Testing second-order perturbation theory for a particle on the 3-sphere

(a) A particle on the unit 3-sphere has H = −∇² + V with V = cos θ − 6 cos²θ (ħ²/2m = 1), where θ is the angle from a pole. E₀ is its lowest energy. Let C be the energy through second order in P = V. First order is too high and the second-order term is negative, which suggests E₀ ≥ C. Prove or refute this.
(b) As in (a), with V = 3 cos θ − 6 cos²θ.

Bounds are rounded outwards (lower ones down, upper ones up), and in the proof C is rounded towards E₀. Gaps and percentages come from the rounded numbers as printed.

(a) The ground state has no node, so work among functions of θ alone. Here ∇²ψ = ψ″ + 2ψ′ cot θ, with weight sin²θ. With c = cos θ ∈ [−1, 1], V = c − 6c².

Without P = c − 6c² the state is φ = 1, at energy 0. Averaging over the normalized measure, ⟨cⁿ⁺²⟩/⟨cⁿ⟩ = (n + 1)/(n + 4) and odd moments vanish, so ⟨c²⟩ = 1/4 and ⟨c⁴⟩ = 1/8. Then the first order is ⟨−6c² + c⟩ = −3/2. The correction gφ solves −∇²g = 6c² − c − 3/2, and matching powers gives g = 3c²/4 − c/3. The second order is
  ⟨g(P + 3/2)⟩ = ⟨−9c⁴/2 + 11c³/4 + 19c²/24 − c/2⟩ = −9/16 + 19/96 = −35/96
so C = −3/2 − 35/96 = −179/96 > −1.865.

Take ψ = 1 − c + c², so that ψ′ = (1 − 2c) sin θ. Averaging over the normalized measure, ⟨cⁿ⁺²⟩/⟨cⁿ⟩ = (n + 1)/(n + 4) and odd moments vanish, so ⟨c²⟩ = 1/4, ⟨c⁴⟩ = 1/8 and ⟨c⁶⟩ = 5/64. Then
  norm = ⟨c⁴ − 2c³ + 3c² − 2c + 1⟩ = 1/8 + 3/4 + 1 = 15/8
  kinetic = ⟨−4c⁴ + 4c³ + 3c² − 4c + 1⟩ = −1/2 + 3/4 + 1 = 5/4
  potential = ⟨−6c⁶ + 13c⁵ − 20c⁴ + 15c³ − 8c² + c⟩ = −15/32 − 5/2 − 2 = −159/32
and E₀ ≤ (5/4 − 159/32)/(15/8) = −119/60 < −1.983. That is less than C, so the claim is false.

A valid lower bound. For real W(θ), integrating ‖ψ′ + Wψ‖² by parts gives H = A†A + U, with A = d/dθ + W and U = V + div W − W², where div W = W′ + 2W cot θ. As A†A ≥ 0, E₀ ≥ inf U, and a number lies under U if the difference can be written with no negative term. With W = (kc² + bc + a) sin θ, U = k²c⁶ + 2bkc⁵ + (2ak + b² − k²)c⁴ + (2ab − 2bk + 5k)c³ + (a² − 2ak − b² + 4b − 6)c² + (−2ab + 3a − 2k + 1)c − a² − b, and inf U is largest near a = −0.556, b = 1.58 and k = 0.500. For W = (7c²/15 + 23c/15 − 17/30) sin θ,
  div W = 7c³/3 + 92c²/15 − 79c/30 − 23/15 and W² = −49c⁶/225 − 322c⁵/225 − 361c⁴/225 + 713c³/225 + 1351c²/900 − 391c/225 + 289/900
  U = 49c⁶/225 + 322c⁵/225 + 361c⁴/225 − 188c³/225 − 1231c²/900 + 47c/450 − 1669/900
  U + 54/25 = (c + 3/4)²[(c − 5/8)²[(c + 1)(49c/225 + 1043/900) + 751/14400] + (1/4)(c − 3149/7200)² + 1379/810000] + (10691/921600 − 853c/115200) ≥ 0
so E₀ ≥ −54/25 = −2.16.

So −2.160 ≤ E₀ ≤ −1.983, a gap of 3.6% of the zero-point energy (4.96). Numerically (uncertified) E₀ ≈ −2.0359. On the same scale the lower bound misses it by 2.5%, and the upper by 1.1%. C ≈ −1.8646 lies above the numerical E₀ by 3.5% of that scale.

(b) With c = cos θ ∈ [−1, 1], V = 3c − 6c².

Without P = 3c − 6c² the state is φ = 1, at energy 0. Averaging over the normalized measure, ⟨cⁿ⁺²⟩/⟨cⁿ⟩ = (n + 1)/(n + 4) and odd moments vanish, so ⟨c²⟩ = 1/4 and ⟨c⁴⟩ = 1/8. Then the first order is ⟨−6c² + 3c⟩ = −3/2. The correction gφ solves −∇²g = 6c² − 3c − 3/2, and matching powers gives g = 3c²/4 − c. The second order is
  ⟨g(P + 3/2)⟩ = ⟨−9c⁴/2 + 33c³/4 − 15c²/8 − 3c/2⟩ = −9/16 − 15/32 = −33/32
so C = −3/2 − 33/32 = −81/32 > −2.532.

Take ψ = 1 − 2c + 2c², so that ψ′ = (2 − 4c) sin θ. Averaging over the normalized measure, ⟨cⁿ⁺²⟩/⟨cⁿ⟩ = (n + 1)/(n + 4) and odd moments vanish, so ⟨c²⟩ = 1/4, ⟨c⁴⟩ = 1/8 and ⟨c⁶⟩ = 5/64. Then
  norm = ⟨4c⁴ − 8c³ + 8c² − 4c + 1⟩ = 1/2 + 2 + 1 = 7/2
  kinetic = ⟨−16c⁴ + 16c³ + 12c² − 16c + 4⟩ = −2 + 3 + 4 = 5
  potential = ⟨−24c⁶ + 60c⁵ − 72c⁴ + 48c³ − 18c² + 3c⟩ = −15/8 − 9 − 9/2 = −123/8
and E₀ ≤ (5 − 123/8)/(7/2) = −83/28 < −2.964. That is less than C, so the claim is false.

A valid lower bound. With W = (kc² + bc + a) sin θ, U = k²c⁶ + 2bkc⁵ + (2ak + b² − k²)c⁴ + (2ab − 2bk + 5k)c³ + (a² − 2ak − b² + 4b − 6)c² + (−2ab + 3a − 2k + 3)c − a² − b, and inf U is largest near a = −1.39, b = 0.959 and k = 0.393. For W = (2c²/5 + 97c/100 − 139/100) sin θ,
  div W = 2c³ + 97c²/25 − 497c/100 − 97/100 and W² = −4c⁶/25 − 97c⁵/125 + 3311c⁴/10000 + 17363c³/5000 − 2629c²/1250 − 13483c/5000 + 19321/10000
  U = 4c⁶/25 + 97c⁵/125 − 3311c⁴/10000 − 7363c³/5000 − 21c²/1250 + 3633c/5000 − 29021/10000
  U + 47/15 = (c + 1/2)²[(1 − c)[(c + 1)[(1 − c)(4c/25 + 97/125) + 511/10000] + 47/2000] + 13/4000] + (c + 1)(c/64 + 17/1000) + 37/48000 ≥ 0
so E₀ ≥ −47/15 > −3.134.

So −3.134 ≤ E₀ ≤ −2.964, a gap of 2.9% of the zero-point energy (5.93). Numerically (uncertified) E₀ ≈ −3.0750. On the same scale the lower bound misses it by 0.99%, and the upper by 1.9%. C ≈ −2.5313 lies above the numerical E₀ by 9.2% of that scale.